A one-dimensional cluster A₄B with contact forces

The real line holds four bosons A of mass 1 and a fixed centre B. H = Σpᵢ²/2mᵢ + Σgᵢⱼδ(xᵢ − xⱼ) over ten pairs (ħ = 1), where g(AA) = −2 and g(AB) = −1. Is A₄B stable, and where is the bottom E of its spectrum?

Decimal bounds, including those on the margin of stability, are rounded outwards (lower ones down, upper ones up). Percentages come from the printed bounds.

A pair of reduced mass μ has the cusp exp(−κ|x|), with κ = −μg: κ(AA) = 2 × 1/2 = 1 and κ(AB) = 1 × 1 = 1. So A₂ is bound at −½ × 1 × 2 = −1 and AB is bound at −½ × 1 × 1 = −1/2.

Share each particle's kinetic energy equally among its attractive pairs (four for A), which then have reduced masses μ(AA) = 2 and μ(AB) = 4. That gives E ≥ −Σμg²/2 = −32.

Barta: E is at least the least Hψ/ψ of any positive ψ. The product ψ of the ten cusps cancels every δ, and decays in each gap at the rate a = Σκ of the pairs spanning it. With vᵢ = −∂ᵢ ln ψ/mᵢ, the three orderings up to reflection have
ordering | a | v | Hψ/ψ = −Σ½mv² | probability
AAAAB | 4, 6, 6, 4 | −4, −2, 0, 2, 0 | −8 − 2 − 2 = −12 | 2/5
AAABA | 4, 6, 6, 4 | −4, −2, 0, 0, 4 | −8 − 2 − 8 = −18 | 2/5
AABAA | 4, 6, 6, 4 | −4, −2, 0, 2, 4 | −8 − 2 − 2 − 8 = −20 | 1/5
The least value, in AABAA, proves E ≥ −20. The probabilities go as 1/Πa, halved for AABAA with no separate mirror image, and averaging gives E ≤ −16.

The v need not be a gradient. Squaring ∂ᵢ + mᵢvᵢ proves E ≥ −max Σ½mv² whenever the separation speeds of two neighbours, before and after their exchange, add up to at least −2g: 4 for AA and 2 for AB. The centre B keeps v = 0. The optimum rounds to this, with v reversed and negated in mirror images.
ordering | v | Σ½mv²
AAAAB | −4.84, −2.84, −0.84, 1.16, 0 | 16.7712
AAABA | −4.28, −2.28, −0.28, 0, 3.16 | 16.7904
AABAA | −3.72, −1.72, 0, 1.72, 3.72 | 16.7968
In AAABA, for instance, AA has 2 × 2 = 4, AB has 0.28 + 1.72 = 2 with AABAA and BA has 3.16 − 1.16 = 2 with AAAAB. Hence E ≥ −16.7968.

For an upper bound, let the rate in a gap depend freely on the two groups that it separates: a = 3.9 for A–A₃B, 5.6 for B–A₄, 6.1 for A₂–A₂B and 6.7 for AB–A₃.
ordering | probability | v | Σ½mv² | contacts Σga
AAAAB | 0.3101 | −3.9, −2.2, −0.6, 1.1, 0 | 10.81 | −7.8 − 12.2 − 13.4 − 5.6 = −39
AAABA | 0.4453 | −3.9, −2.2, −0.6, 0, 3.9 | 17.81 | −7.8 − 12.2 − 6.7 − 3.9 = −30.6
AABAA | 0.2446 | −3.9, −2.2, 0, 2.2, 3.9 | 20.05 | −7.8 − 6.1 − 6.1 − 7.8 = −27.8
The unrounded entries give E ≤ −16.3334, and sums of 3, 8 and 24 such functions, with identical particles told apart and then symmetrized, give −16.4965, −16.5469 and −16.5905 (13 s).

Against E ≤ −16.5905, relative gaps are 93% for shared kinetic energy, 21% for Barta and 1.2% for the unrounded v, whose bound is −16.7884 (10 ms). Uncertified, the optimum's multipliers (and the trial state) give probability 0.486 (0.469) to AAABA, 0.306 (0.275) to AABAA and 0.208 (0.256) to AAAAB, while ⟨δ⟩ is 1.99 (1.97) for AA and 2.43 (2.39) for AB.

The same bound on the fragments gives thresholds of −10 for B + A₄, at least −7.8667 for A + A₃B, −9/2 for AB + A₃ and at least −3.7778 for A₂ + A₂B. So A₄B is stable, by at least 6.5905 and at most 6.7884, against B + A₄.